The quantum defect of the 1s ns series around a charge 8 with an inner particle of mass 20 and charge −1

In atomic units and in the continuum, with a fixed centre, H = p₁²/40 + p₂²/2 − 8/r₁ − 8/r₂ + 1/r₁₂. Write its levels with L = 0 and even parity as −640 + εₙ, for n = 1, 2, …, and bound εₙ.

Final and intermediate bounds are rounded outwards (lower ones down, upper ones up), with their coefficients rounded in the safe direction. Gaps come from the printed bounds.

1. Projection. Let P put particle 1 in e^(−160r), at −640. States orthogonal to P lie above −160 − 32 = −192 even without repulsion. As ⟨r₁²⟩ = 3/25600 ≤ 0.0109², Pr₁₂P ≤ √(r² + 0.0109²)P, with r = r₂. By Cauchy–Schwarz 1/r₁₂ ≥ P(Pr₁₂P)⁻¹P, so the εₙ lie above the s levels of V = −8/r + 1/√(r² + 0.0109²).

2. Tangents. With y = r/0.0109, the repulsion is 0.0109f(y)/r², where f = y²/√(1 + y²). Its slope y(y² + 2)/(1 + y²)^(3/2) rises until y = √2 and then stays above 1, so f lies above its tangents of slope at most 1, whose coefficients are rounded down here. Each gives a Coulomb potential with a 1/r² term, which is solved by lowering ℓ and n by some δ. The rows include the best of six tangents tried.
At y = 8/15, the line 0.836y − 0.196 gives V ≥ −7.164/r − 0.00214/r², δ = 0.5 − √(0.5² − 0.00428) ≤ 0.00430 and ε₁ ≥ −7.164²/(2·0.9957²) ≥ −25.884.
At y = 3/4, the line 0.984y − 0.288 gives V ≥ −7.016/r − 0.00314/r², δ = 0.5 − √(0.5² − 0.00628) ≤ 0.00632 and ε₁ ≥ −7.016²/(2·0.99368²) ≥ −24.927.
At y² = (√5 − 1)/2, the line y − 0.301 gives V ≥ −7/r − 0.00329/r², δ = 0.5 − √(0.5² − 0.00658) ≤ 0.00663 and ε₁ ≥ −7²/(2·0.99337²) ≥ −24.829.

3. Trial states. The cloud of e^(−160r) has the potential 1/r − (160 + 1/r)e^(−320r) < 1/r. So outer orbitals of charge 7 give εₙ ≤ −49/(2n²), by min–max. For e^(−7r) the exponential term takes off a further (7/167)³·(160 + 167) ≥ 0.024, so ε₁ ≤ −49/2 − 0.024 = −24.524.

Result: −24.829 ≤ ε₁ ≤ −24.524. Relative to the fully screened binding energy, 49/2, the gaps are 5.6% (slope 0.836), 1.6% (slope 0.984) and 1.2% (slope 1). Higher up, with the best of these lines each time:
−6.166 ≤ −7²/(2·1.99337²) ≤ ε₂ ≤ −49/8 = −6.125
−2.735 ≤ −7²/(2·2.99337²) ≤ ε₃ ≤ −49/18 ≤ −2.722
−0.9827 ≤ −7²/(2·4.99337²) ≤ ε₅ ≤ −49/50 = −0.98
−0.061291 ≤ −7²/(2·19.99337²) ≤ ε₂₀ ≤ −49/800 = −0.06125
Every member's quantum defect lies between 0 and 0.00663.